A bulk donor with spin–orbit coupling along one axis, in a Zeeman field

In effective atomic units, H = ½p² + 0.2σ_yp_z − 0.2σ_z − 1/r, with Pauli matrices σ. Enclose E, the lowest level with L_z = m = 0 and even parity under z → −z combined with σ_z, in the 3D continuum.

Bounds are rounded outwards (lower ones down, upper ones up), and each ε up to which W ≥ 0 is proved is rounded down. Gaps and percentages come from the printed numbers.

Without the attraction, H₀ has the lowest band ½p² − √((0.2p_z)² + 0.2²). At its minimum the spin lies along the field, and the energy is E₀ = −0.2.

Absorbing the coupling into a matrix gauge field costs at most 0.04/2, so the diamagnetic inequality gives E ≥ −0.5 − 0.02 − 0.2 = −0.72. Giving 0.43p² to the attraction puts its lowest level in this sector, n = 1, at −0.5/0.86. Then the band of H₀ − 0.43p² starts at −0.2²/0.28 − 0.14·0.2²/0.08 = −149/700. Together, E ≥ −0.7943. From above, the trial function e^(−λr) with nℓ, spin = 1s, ↑ has ⟨H⟩ = 0.5λ² − λ − 0.2, and λ = 1 gives E ≤ −0.7.

To prove E ≥ ε, show that H − ε has no negative eigenvalue. For a share t of the kinetic energy, write H − ε = [t(p² + λ²)/2 − 1/r] + W. The bracket is diagonal in the Sturmians, which are Coulomb functions with the common exponent λ and ⟨1/r⟩ = 1. Its entries are tλn − 1, with n = radial nodes + ℓ + 1, so only the first few are negative. If W ≥ 0, then W ≥ WP(PWP)⁻¹PW for any projector P (Aronszajn), and with P on a few Sturmians that leaves a finite matrix. For one function φ, with w = ⟨s, Wφ⟩ on each Sturmian s, the determinant changes sign, so that one negative eigenvalue is lifted, if ⟨φ, Wφ⟩ + Σw²/(tλn − 1) < 0. Sturmians left out of a table have w = 0.

Take t = 0.84, λ = 1.1 and ε = −0.7186. Then the band of H₀ − 0.42p² starts at −0.2²/0.32 − 0.16·0.2²/0.08 = −0.205. That is at least ε + tλ²/2 = −0.2104, so W ≥ 0. For the single Sturmian φ with nℓ, spin = 1s, ↑,
  Wφ = [0.176/r + 0.1136 + 0.2σ_yp_z − 0.2σ_z]φ.
The table has each operator's element between s and φ at λ = 1. By scaling, w is their sum with the weights 0.1136/1.1 ≈ 0.103273, 0.2 and −0.2/1.1 ≈ −0.181818, plus 0.176 for s = φ.
s (nℓ, spin) | overlap | σ_yp_z | σ_z | w | tλn − 1 | w²/(tλn − 1)
1s, ↑ | 1 | 0 | 1 | 0.097455 | −0.076 | −0.12497
2s, ↑ | −√2/2 | 0 | −√2/2 | 0.055540 | 0.848 | 0.0036376
2p, ↓ | 0 | −√2/2 | 0 | −0.14142 | 0.848 | 0.023584
The last column and ⟨φ, Wφ⟩ = 0.097455 add up to −2.9e-4 < 0. That lifts the bracket's only negative entry, so E ≥ −0.7186.

A mixture φ = Σ c·s does better, at t = 0.71, λ = 1.2 and ε = −0.713. Then the band of H₀ − 0.355p² starts at −0.2. That covers ε + tλ²/2 = −0.2018. With ⟨X⟩ for ⟨s, Xφ⟩ at λ = 1.2,
  w = ⟨s, Wφ⟩ = 0.348·n·c − 0.007⟨1⟩ + 0.2⟨σ_yp_z⟩ − 0.2⟨σ_z⟩.
s (nℓ, spin) | c | ⟨1⟩ | ⟨σ_yp_z⟩ | ⟨σ_z⟩ | w | tλn − 1 | w²/(tλn − 1)
1s, ↑ | 10 | 8.9226 | −0.70711 | 8.9226 | 1.4916 | −0.148 | −15.033
2s, ↑ | −1 | −7.5592 | 0 | −7.5592 | 0.86875 | 0.704 | 1.0721
2p, ↓ | 1 | 1.6667 | −7.0711 | −1.6667 | −0.39655 | 0.704 | 0.22337
3s, ↑ | 0 | 1.0206 | 0.40825 | 1.0206 | −0.12961 | 1.556 | 0.0108
3p, ↓ | 0 | −0.83333 | 1.0000 | 0.83333 | 0.039167 | 1.556 | 9.86e-4
3d, ↑ | 0 | 0 | 1.1547 | 0 | 0.23094 | 1.556 | 0.0343
Here Σ cw = 13.65 and the last column sums to −13.69. Their total is negative, so E ≥ −0.713.

Now P takes all Sturmians with n ≤ N. The upper bound is Rayleigh–Ritz's in the same shells, with its own λ, and both are checked in interval arithmetic.
N | functions | λ | t | lower | upper | gap/binding | seconds, given λ
1 | 1 | 1.1 | 0.84 | −0.7185 | −0.700 | 0.036 | 0.009
2 | 3 | 1.1 | 0.838 | −0.711635 | −0.71138 | 5.0e-4 | 0.01
3 | 6 | 1.1 | 0.83 | −0.7116039 | −0.7116004 | 6.8e-6 | 0.009
5 | 15 | 1.1 | 0.83 | −0.71160280314 | −0.71160280266 | 9.4e-10 | 0.009
The binding energy obeys 0.51160280266 ≤ E₀ − E ≤ 0.51160280314, and relative gaps use its lower end. The earlier lower bounds fall short of the best upper one by 1.6% (diamagnetic inequality), 16% (shared kinetic energy), 1.4% (one-function projection) and 0.27% (mixture).

Perturbation theory from −1/2 adds −0.2 at first order, and −0.02 (ℓ = 1) at second order. Its total, −0.72000, is below the best lower bound by 1.6% of the binding energy.

At N = 2 and λ = 1.1, a small t leaves more Sturmians with tλn < 1, and a large t makes W ≥ 0 fail sooner:
t | 1/(tλ) | W ≥ 0 is proved up to ε = | lower
0.08 | 11.4 | −0.2484 | none found
0.2 | 4.55 | −0.3210 | none found
0.5 | 1.82 | −0.5025 | −0.71210
0.838 | 1.08 | −0.7115 | −0.711635
0.91 | 0.999 | −0.8178 | −0.818

The best Ritz function's moments (uncertified), with the first trial's in brackets, are ⟨1/r⟩ ≈ 1.01 (1.00), ⟨r⟩ ≈ 1.48 (1.50), ⟨σ_yp_z⟩ ≈ −0.118 (0) and ⟨σ_z⟩ ≈ 0.976 (1.00). The weights of ℓ = 0 and 1 are 0.9880 and 0.0118, with the rest at higher ℓ.

Varying a factor on the coupling, which leaves E₀ the same:
factor | binding at least | at most
0.3 | 0.50103 | 0.50104
0.7 | 0.50564 | 0.50565
1 | 0.51160 | 0.51161
1.4 | 0.52303 | 0.52306

The sector's lowest level of H + gσ_z is concave in g, and its slope is the mean ⟨σ_z⟩. So the chords between lower bounds at ±g and E ≤ −0.71160280266 enclose that mean.
g | lower at g | lower at −g | mean ≥ | ≤
0.06 | −0.65322876474 | −0.77034971399 | 0.9729 | 0.9792
0.006 | −0.70574612798 | −0.71746314058 | 0.97611 | 0.97673
0.0006 | −0.71101696840 | −0.71218867449 | 0.976390 | 0.976454